A ±J spin glass on the square lattice, repeating every 25 sites

The infinite square lattice consists of the integer points (x, y), with metric R² = x² + y². Spins σ = ±1 have H = −Σ J σσ′, with bonds on the pairs at R² = 1. The couplings have periods (5,0) and (0,5). Counting x from 0 along each row, the rows y = 0 to 4 of a cell are abcde, fghij, klmno, pqrst, uvwxy. Two letters name a bond, which may cross into the next cell. Unless listed, J = 1.

Sample 1: J = −1 on de, gh, kl, ko, lq, no, qv, rw.
Sample 2: J = −1 on ab, ae, fk, jo, lq, pt, qr, uy.
Sample 3: J = −1 on cd, di, dx, ey, fg, fj, fk, gh, gl, hi, hm, ij, in, kl, lm, lq, no, qr, qv, rs, st, vw.
Sample 4: J = −1 on af, jo, kl, ot, pu, uv.

Bound each sample's ground-state energy per cell, E₀, over all configurations of the infinite lattice.

Per cell, E = −S + 2W, where S is the sum of the strengths |J|, and W is that sum over the broken (positive) terms. A loop with a negative product of J is frustrated: it must break a bond. If such loops are weighted so that those through each term add to at most its strength, their total weight is at most W. Those tried here repeat no letter, and loops must close in the infinite lattice.

Sample 1 has S = 50. Its shortest candidates have 4 terms (bchg, deji, deyx, fglk, fjok, ghml, ijon, kotp, lmrq, nots, pqvu, rsxw), and the best weights give W ≥ 8.
The certificate puts weight 1 on bchg, deyx, fglk, ijon, kotp, lmrq, pqvu, rsxw. So E₀ ≥ −50 + 2·8 = −34.
Setting σ = +1 on the whole cell breaks de, gh, kl, ko, lq, no, qv, rw, so W = 8 and E₀ = −34. A ground state can break terms with spare strength only at zero density, and here these are ab, ae, af, au, bv, cd, cw, di, ej, fj, hi, hm, mn, ns, st, ty, uy, vw.

Sample 2 has S = 50. Its shortest candidates have 4 terms (abgf, abvu, aejf, fglk, ijon, klqp, kotp, qrwv), and the best weights give W ≥ 6.
The certificate puts weight 1 on abvu, aejf, fglk, ijon, kotp, qrwv. So E₀ ≥ −50 + 2·6 = −38.
Setting σ = +1 only on a, f, j, p, q, u breaks ej, fg, ij, kp, qv, uv, so W = 6 and E₀ = −38.

Sample 3 has S = 50. Its shortest candidates have 4 terms (abgf, aejf, aeyu, bchg, bcwv, cdih, hinm, ijon, lmrq, mnsr, pqvu, qrwv, rsxw, styx), and the best weights give W ≥ 8.
The certificate puts weight 1 on abgf, aeyu, bcwv, cdih, ijon, lmrq, pqvu, rsxw. So E₀ ≥ −50 + 2·8 = −34.
Setting σ = −1 only on a, b, c, g, i, k, m, n, p, q, s, and reversing all spins with each step of (5,0) or (0,5), breaks af, ch, in, mr, pu, sx, uy, vw, so W = 8 and E₀ = −34. Strength is spare on de, dx, ej, fj, fk, gh, gl, hm, kl, ko, kp, mn, ns, ot, pt, st, ty, xy.

Sample 4 has S = 50. Its shortest candidates have 4 terms (abgf, abvu, aejf, fglk, fjok, ijon, klqp, kotp, nots, ptyu), and the best weights give W ≥ 5.
The certificate puts weight 1 on abvu, aejf, klqp, nots, ptyu. So E₀ ≥ −50 + 2·5 = −40.
Setting σ = −1 only on a, o, u, and reversing all spins with each step of (5,0), breaks ab, fj, kl, no, pt, so W = 5 and E₀ = −40.

All this took 0.3 s, with the cell's loops already listed.